Ground state of 29 particles with the inverse-cube repulsion 1/r³ in a 2D quartic trap

29 identical classical particles move in 2 dimensions, each with the energy U = ρ⁴/4 at distance ρ from the centre. Each of the 406 pairs adds v = 1/r³, with r the straight-line distance. Enclose the lowest energy E₀ over all configurations.

Bounds are rounded outwards (lower ones down, upper ones up). Gaps come from the printed bounds.

The tangent in r² at r = 2.1 gives v ≥ 0.26994 − 0.036728r² (rounded outwards). As Σ_pairs r² ≤ 29 Σρ², each particle is left with U − 1.065112ρ² ≥ −1.1345, and E₀ ≥ 76. A regular 29-gon at ρ = 2.32 has the distances 0.502, 0.997, 1.482, 1.948, 2.392, 2.808, 3.191, 3.536, 3.84, 4.099, 4.31, 4.471, 4.579, 4.633. Unrounded, they give v = 7.920, 1.008, 0.3075, 0.1352, 0.07305, 0.04517, 0.03078, 0.02261, 0.01765, 0.01451, 0.01249, 0.01119, 0.01042, 0.01005, with U = 7.24256, so E₀ ≤ 489.

The best of 600 numerical descents (one mirror line), with its particles grouped by ρ, and with distances and energies from the unrounded positions:
particles | ρ | azimuths φ (°) | nearest r | ΣU | Σv within
4 | 0.58 to 0.61 | 71 161 251 341 | 0.839 | 0.12 | 7.97
10 | 1.29 to 1.44 | 17 53 90 126 163 199 234 269 304 340 | 0.83 to 0.84 | 9.01 | 20.09
15 | 2.14 to 2.26 | 0 24 47 71 95 119 142 167 190 214 239 263 288 312 336 | 0.83 to 0.92 | 85.77 | 24.48
Pairs between rows add 24.03 (1 with 2), 6.84 (1 with 3), 43.15 (2 with 3). The total, verified and rounded up, gives E₀ ≤ 221.46.

Let K(x, x′) = Σ_m K_m(ρ, ρ′) cos m(φ − φ′). If each K_m is a positive semidefinite form in a few functions of ρ, then Σ_ij K, with i = j included, is a sum of squares. Subtracting it and sharing the one-body terms among the pairs gives E₀ ≥ 406 min [v − 2K(x, x′) + W(x) + W(x′)] with W = [U − K(x, x)]/28. With functions adapted to the trial configuration above, a semidefinite program picks K at sampled positions, and the minimum is then bounded rigorously on small cells, and far out by the growth of U. Its dual, the relaxed optimum, is a pair distribution that no configuration need have. The table gives its (uncertified) particle count and mean ρ in zones cut midway between the rows above. Gaps are relative to 29a|v′(a)| = 146, with a = 0.841 the median nearest distance.
functions for m = 0, 1, … | relaxed optimum | lower bound | gap | seconds
4 2 2 1 1 | 5.97 at 0.77, 14.77 at 1.6, 8.26 at 2 | 150.1 | 49% | 5.4
5 3 3 2 2 2 1 1 | 6.54 at 0.76, 4.93 at 1.41, 17.53 at 1.98 | 186.9 | 24% | 8.0
6 5 4 4 3 3 3 2 2 1 1 1 1 | 3.1 at 0.54, 9.82 at 1.25, 16.08 at 2.11 | 213.15 | 5.7% | 8.7
9 7 6 6 6 5 5 4 4 3 3 3 2 2 1 1 1 1 | 4.27 at 0.63, 9.94 at 1.39, 14.79 at 2.18 | 220.11 | 0.92% | 13
11 9 9 8 8 8 7 7 6 6 5 5 4 4 4 3 3 3 2 2 2 1 1 1 | 4 at 0.6, 10.06 at 1.38, 14.94 at 2.18 | 220.54 | 0.63% | 59

A harmonic costs nothing on a thin ring where its own sum vanishes. On the trial's largest row, the unrounded angles give Σ_ij cos m(φ − φ′) = 0.01, 0.002, 7×10⁻⁵, 0.001, 0.05, 0.003, 0.001, 0.002, 0.01, 0.19, 0.03, 0.003, 0.1, 2 for m = 1 to 14. Of the best kernel's gap of 0.92 (with shares from unrounded values), 14% is the trial's Σ_ij K. Passing from sampled positions to whole cells loses 60%, and the rest is pairs above the minimum.

The number n of particles with ρ < 1.8125 is 14 in the trial and 14.06 in the best kernel's relaxed optimum. Once n is fixed, pairs with two, one or no particles there can have separate minima. For n = 14 a new kernel gives 91 × 0.54122 + 210 × 0.54349 + 105 × 0.5454 ≥ 220.65. One more kernel is made for n = 0 to 13 together and one for n = 15 to 29 together (192 s in all), and each n takes the best bound from any kernel, the earlier ones included:
n | E, at least
0 to 11 | 222.03
12 | 221.52
13 | 220.99
14 | 220.65
15 | 220.80
16 | 221.09
17 | 221.39
18 to 29 | 221.69
Bounds above 221.46 rule out all but n = 13 to 17 for a ground state. In all, 220.65 ≤ E₀ ≤ 221.46, a gap of 0.55% against the tangent's 100%.